15 spin-polarized electrons in a two-dimensional parabolic dot

N = 15 spin-polarized electrons have H = Σ½(pᵢ² + rᵢ²) + ΣV(rᵢⱼ) on ℝ², in oscillator units, with V = 0.25/r for each of 105 pair distances r. The ratio of the oscillator length to the effective Bohr radius is thus 0.25. E is the ground-state energy.

Bounds are rounded outwards (lower ones down, upper ones up), and the constants in the Onsager bound in the safe direction. Gaps come from the printed numbers.

Filling shells gives 1 × 1 + 2 × 2 + 3 × 3 + 4 × 4 + 5 × 5 = 55 for V = 0, of which 54 is internal. Keeping fractions x of the internal kinetic energy and y of the trap leaves 54√(xy).

Tangent: convexity in r² gives 1/r ≥ 3/(2 × 2.9) − r²/(2 × 2.9³). Over 105 pairs that uses 15 × 0.25/2.9³ = 0.15376 of the trap, so E ≥ 1 + 54√0.84624 + 39.375/2.9, at least 64.25.

Pairs: give them 0.01 of the kinetic energy and 0.17 of the trap, as 0.02p²/15 + 0.17r²/30 + 0.25/r each. Its levels are certified to be at least 0.1386 in odd states. So E ≥ 1 + 54√(0.99 × 0.83) + 105 × 0.1386 ≥ 64.50. Giving them everything, as Hall and Post do, yields 44.06.

Onsager: centre a countercharge 15 on the centre of mass, ρ = 0, with surface density ∝ √(3.8² − ρ²). In the plane its potential is at least 11.25π(1 − ρ²/28.88)/3.8, and its self-energy is 67.5π/3.8. Spreading each electron on a sphere of radius 3.8/√45 costs at most √45/3.8. As field energy is positive, ΣV + 0.16103 × ½Σρᵢ² ≥ 0.25 × (83.706 − 26.480) up to rounding, so E ≥ 1 + 54√0.83897 + 14.306, at least 64.76.

From above, take the closed-shell determinant at internal frequency Ω. By relative quanta q, with 1/r in units of √(πΩ/2):
q | pairs | ⟨1/r⟩ | product
1 | 165/4 | 1/2 | 20.625
3 | 585/16 | 3/8 | 13.711
5 | 165/8 | 5/16 | 6.445
7 | 105/16 | 35/128 | 1.794
The sum is 42.575, so the energy is 1 + 27(Ω + 1/Ω) + 13.340√Ω, and Ω = 0.89 gives E ≤ 67.96.

Relative to the shift 67.96 − 55, the gaps are 29% for the tangent, 27% for pairs and 25% for Onsager, so 64.76 ≤ E ≤ 67.96.

For other N:
N | free | tangent point | tangent bound | radius | Onsager | Ω | upper
7 | 18 | 2.45 | 20.17 | 3.45 | 19.81 | 0.92 | 20.91
14 | 50 | 2.85 | 58.11 | 3.75 | 58.42 | 0.89 | 61.34
16 | 61 | 2.95 | 71.38 | 3.85 | 72.12 | 0.89 | 75.62
30 | 156 | 3.45 | 188.41 | 4.35 | 195.12 | 0.86 | 203.23